Bosons with frustrated hopping on the breathing kagome lattice at fixed chemical potential: moment bootstrap

Each site of the infinite breathing kagome lattice (up and down triangles share corners) holds any number of bosons, n = b†b. A site has 2 up bonds and 2 down bonds.
H = Σ_up (b_i†b_j + h.c.) + ½ Σ_down (b_i†b_j + h.c.) + (5/2) Σ n_i(n_i − 1) − 3 Σ n_i.
Bound e, the lowest energy per site over all particle numbers.

Bounds and proved ranges are rounded outwards (lower ends down, upper ends up). Gaps come from the rounded bounds.

For a first lower bound, dropping (b_i + b_j)†(b_i + b_j) ≥ 0 from every bond leaves (5/2)n(n − 1) − 6n on each site. For n = 0, 1, 2, … this convex function starts 0, −6, −7, −3, 6, so e ≥ −7.

Trial states give the upper bounds −3.374 from a mean-field product with ⟨n⟩ = 1.23 and |⟨b⟩| = 0.89; −3.516 from a product of clusters of 3 sites.

The bootstrap works with the moments of a large periodic lattice's ground state, which stays a ground state when averaged over the space group, complex conjugation and the global phase. Let 1 be a neighbour of site 0 across an up bond and 2 be a neighbour across a down bond, and average over the choices. Then
e = −3⟨n⟩ + (5/2)⟨b†²b²⟩ + 2⟨b₀†b₁⟩ + ⟨b₀†b₂⟩.
Minimizing this under constraints that the ground state obeys gives a lower bound. For any operators O, the matrix ⟨O†O′⟩ is positive (positivity), and ⟨[H, O]⟩ = 0 (stationarity). As no O can lower the energy, the matrix G(O, O′) = ½⟨O†[H, O′] + O′†[H, O]⟩ is positive too (stability). For example,
G(b, b) = 3⟨n⟩ − 5⟨b†²b²⟩ − 2⟨b₀†b₁⟩ − ⟨b₀†b₂⟩
G(b†, b†) = −3 + 7⟨n⟩ + 5⟨b†²b²⟩ + 2⟨b₀†b₁⟩ + ⟨b₀†b₂⟩
G(n, n) = −2⟨b₀†b₁⟩ − ⟨b₀†b₂⟩
G(b², b²) = ⟨b†²b²⟩ − 10⟨b†³b³⟩ − 4⟨b₀†²b₀b₁⟩ − 2⟨b₀†²b₀b₂⟩
G(b†b², b†b²) = −2⟨b†²b²⟩ − 12⟨b†³b³⟩ − 5⟨b†⁴b⁴⟩ − 4⟨b₀†²b₀b₁⟩ − 2⟨b₀†²b₀b₂⟩ − 2⟨b₀†³b₀²b₁⟩ − ⟨b₀†³b₀²b₂⟩
G(b†², b†²) = −2 + 56⟨n⟩ + 59⟨b†²b²⟩ + 10⟨b†³b³⟩ + 8⟨b₀†b₁⟩ + 4⟨b₀†b₂⟩ + 4⟨b₀†²b₀b₁⟩ + 2⟨b₀†²b₀b₂⟩
G(b, b†b²) = −2⟨b†²b²⟩ − 5⟨b†³b³⟩ − 2⟨b₀†²b₀b₁⟩ − ⟨b₀†²b₀b₂⟩

The first rung is positivity for the operators 1, b₀², b₀³, and b, b† and n on site 0 and its 4 neighbours. Later rungs add stationarity and stability, which grow with the moments in use, and these groups of operators with their adjoints (not counting any that the first rung has):
hops (8 operators): b_i†b_j, n_j on bonds at site 0
far (44 operators): b within three steps
two-step (28 operators): b_i†b_k for two-step paths that contain site 0, other than the hops
cubics (42 operators): b_i, n_i b_i, n_i b_j, b_i†b_j² on the hops' bonds
pairs (17 operators): b_i², b_i b_j there
quartics (25 operators): b_i†²b_i², b_i†²b_i b_j, n_i n_j there
integers: ⟨O†(n₀ − m)(n₀ − m − 1)O′⟩ is positive, for m = 0…3 and O of degree 2 or less
Each dual certificate is checked in interval arithmetic. Its residual is controlled by a priori bounds ⟨b†ᵏbᵏ⟩ ≤ 2.2, 2.7, 2.5, 2.6, … for k = 1, 2, …, which follow from G(bᵏ, bᵏ) ≥ 0.

Each row keeps the earlier constraints. Where there was a choice, the first column shows the gap that each candidate would leave, and the best was taken. Gaps to −3.516 are relative to the size of the best trial state's hopping energy, which is 1.13.
gap if added | added | moments | largest matrix | e ≥ | gap | seconds (other candidates excluded)
– | first rung | 11 | 6 | −4.901 | 123% | 0.02
– | stationarity and stability | 22 | 6 | −4.901 | 123% | 0.02
hops 55%, far 123%, two-step 91%, cubics 70%, pairs 123%, quartics 86%, integers 87% | hops | 114 | 14 | −4.140 | 55% | 0.04
far 55%, two-step 40%, cubics 47%, pairs 51%, quartics 36%, integers 55% | quartics | 283 | 39 | −3.924 | 36% | 0.1
far 36%, two-step 26%, cubics 33%, pairs 36%, integers 34% | two-step | 510 | 67 | −3.815 | 26% | 0.4
far 26%, cubics 25%, pairs 26%, integers 24% | integers | 550 | 67 | −3.782 | 24% | 0.5
far 24%, cubics 22%, pairs 23% | cubics | 864 | 67 | −3.766 | 22% | 2
far 22%, pairs 22% | far | 1563 | 67 | −3.762 | 22% | 7
– | pairs | 1563 | 67 | −3.760 | 22% | 7
The last rung has 215 stationarity equations. Its gap is 43% without stability, 35% without quartics, 32% without hops, 28% without two-step, 25% without integers, 23% without cubics and still 22% without any one of stationarity, far or pairs.

Some optimal moments of the first and last rungs follow. They are uncertified, and quantities at an optimum use their unrounded values. Extremizing a moment on the last rung, with the energy held below the best trial state's, proves a range for it. A dash marks a first-rung moment that isn't in e, or a range that wasn't calculated.
moment | first rung | last rung | proved range
⟨n⟩ | 1.40 | 1.22 | 0.96 to 1.49
⟨b†²b²⟩ | 0.56 | 0.52 | 0.09 to 1.03
⟨b₀†b₁⟩ | −0.70 | −0.48 | −0.61 to −0.29
⟨b₀†b₂⟩ | −0.700 | −0.451 | –
⟨n₀n₁⟩ | – | 1.412 | –
⟨b†³b³⟩ | – | 0.031 | –
At the last optimum, G(b, b†b²)² ≤ G(b, b) G(b†b², b†b²) reads 0.0947² ≤ 2.45 × 0.869. The bounds leave open whether the density is exactly 1. In all, −3.760 ≤ e ≤ −3.516. Fitted to the last rung's moments, the operator A ≈ b₀ + 1.16n₀b₀ + 0.54 Σ_up b_j + 0.63 Σ_down b_j + 0.016n₀ Σ_up b_j − 0.16n₀ Σ_down b_j + 0.52 Σ_up n_j b_j + 0.57 Σ_down n_j b_j has ⟨A†A⟩ = 0.039 before rounding, against 1.2 for its first term alone, so its square is a nearly tight constraint.

With stationarity, stability, hops, quartics and two-step added, at other chemical potentials:
coefficient of Σ n | e ≥ | trial state's e | ⟨n⟩
−1/2 | −1.28 | −0.97 | 0.52 to 1.10
−7/4 | −2.43 | −2.19 | 0.76 to 1.30
−17/4 | −5.60 | −5.18 | 1.14 to 1.90
−11/2 | −7.73 | −7.26 | 1.40 to 2.16